A strict-correlation bound on the ground state of four electrons hopping on 9 sites of a triangular lattice

A finite lattice model has four spin-polarized electrons, at most one per site. Along two unit vectors at 60°, the sites are A (2,0), B (3,0), C (0,1), D (1,1), E (2,1), F (0,2), G (1,2), H (2,2), J (0,3):

     A B
  C D E
   F G H
    J

The Coulomb pair energy 120/r is rounded to w = 120, 69, 60, 45, 40 at squared distances r² = 1, 3, 4, 7, 9. An attraction −w to each of B and F (−170 on the site itself) gives the rounded site energies v = A −180, B −215, C −165, D −189, E −189, F −215, G −180, H −129, J −160. With n_i counting the particles on site i, the Hamiltonian is Ĥ = T + Σ v_i n_i + W, where W is the total repulsion and T hops with amplitude −t = −30 along the bonds AB, AD, AE, BE, CD, CF, DE, DF, DG, EG, EH, FG, FJ, GH, GJ. E₀ is its lowest eigenvalue.

Bounds are rounded outwards (lower ones down, upper ones up). Gaps come from the printed numbers.

The pair energies are
    B  C   D   E   F   G   H   J
A 120 69 120 120  60  69  60  45
B     45  69 120  45  60  69  40
C        120  60 120  69  45  60
D            120 120 120  69  69
E                 69 120 120  60
F                    120  60 120
G                        120 120
H                             69

Upper bounds. Without hopping, the best configuration (list of occupied sites) is BCEJ, with repulsion 45 + 120 + 40 + 60 + 60 + 60 = 385 and site energy −729, so E₀ ≤ −344. A trial vector from diagonalizing 126 states gives E₀ ≤ −492.64, with ⟨n⟩ = A 0.18, B 0.90, C 0.67, D 0.24, E 0.36, F 0.39, G 0.26, H 0.33, J 0.68 (rounding makes them total 4.01). Gaps are relative to the 148.64 that hopping gains.

Lower bounds. For any potential u, Ĥ = (T + Σ (v_i + u_i) n_i) + (W − Σ u_i n_i). The first part describes free fermions, and is at least the sum of its lowest filled levels, which are rounded down here. The second is classical, and is at least its minimum over the 126 configurations.
1. Take u = 0. The filled levels sum to −300.78 − 252.52 − 202.30 − 195.26 = −950.86. The classical minimum is 328, at BCHJ. So E₀ ≥ −622.86 (gap 88%).
2. Take u = −v, which leaves bare hopping. The filled levels sum to −113.09 − 55.90 − 31.76 − 7.82 = −208.57. The classical minimum is 385 − 729 = −344, at BCEJ. So E₀ ≥ −552.57 (gap 40%).
3. Take the mean field of the trial occupations, Σ_{j≠i} w_ij ⟨n_j⟩, rounded and shifted: u = (123, 0, 29, 160, 142, 123, 158, 69, 28). The filled levels sum to −229.18 − 182.77 − 140.68 − 111.62 = −664.25. The classical minimum is 558 − 546 = 12, at AEFG. So E₀ ≥ −652.25 (gap 107%).
4. Maximize over u, which is Kohn–Sham theory with the strictly correlated functional, and round: u = (43, 14, 15, 76, 66, 70, 75, 0, 18). The filled levels sum to −246.38 − 214.99 − 166.76 − 158.12 = −786.25. The classical minimum is 474 − 202 = 272, at ABFG (tied with ACEJ, ACHJ, BCEJ, BCGJ and BDFH). So E₀ ≥ −514.25 (gap 15%).

Before u is rounded, mixtures of the free ground states and of the classical minima share one density, A 0.25, B 0.89, C 0.56, D 0.30, E 0.36, F 0.44, G 0.29, H 0.35, J 0.56 (uncertified). The determinant of the filled levels is itself a trial state, with energy at most −486.2. The gap of 21.61 has two sources: the trial vector lies 4.02 above step 4's sum of levels and 17.59 above its classical minimum. Eight of the vector's likeliest configurations are
configuration | repulsion W | Σu | W − Σu above its minimum | probability
BCEJ | 45 + 120 + 40 + 60 + 60 + 60 = 385 | 113 | 0 | 0.138
BCHJ | 45 + 69 + 40 + 45 + 60 + 69 = 328 | 47 | 9 | 0.096
BCGJ | 45 + 60 + 40 + 69 + 60 + 120 = 394 | 122 | 0 | 0.073
BCEF | 45 + 120 + 45 + 60 + 120 + 69 = 459 | 165 | 22 | 0.053
BCDJ | 45 + 69 + 40 + 120 + 60 + 69 = 403 | 123 | 8 | 0.051
BEFJ | 120 + 45 + 40 + 69 + 60 + 120 = 454 | 168 | 14 | 0.049
BCFH | 45 + 45 + 69 + 120 + 45 + 60 = 384 | 99 | 13 | 0.049
BDHJ | 69 + 69 + 40 + 69 + 69 + 69 = 385 | 108 | 5 | 0.039

Changing the hopping, with u optimized anew and each gap relative to that hopping's gain:
t | E₀ ≥, with u = 0 | E₀ ≥, best u | E₀ ≤ | gap
2 | −481.9 | −349.30 | −347.15 | 68%
8 | −499.6 | −378.83 | −370.49 | 31%
20 | −562.6 | −451.10 | −433.53 | 20%
30 | −622.9 | −514.25 | −492.64 | 15%
80 | −951.6 | −843.55 | −818.39 | 5.3%
200 | −1777.2 | −1667.68 | −1641.49 | 2.0%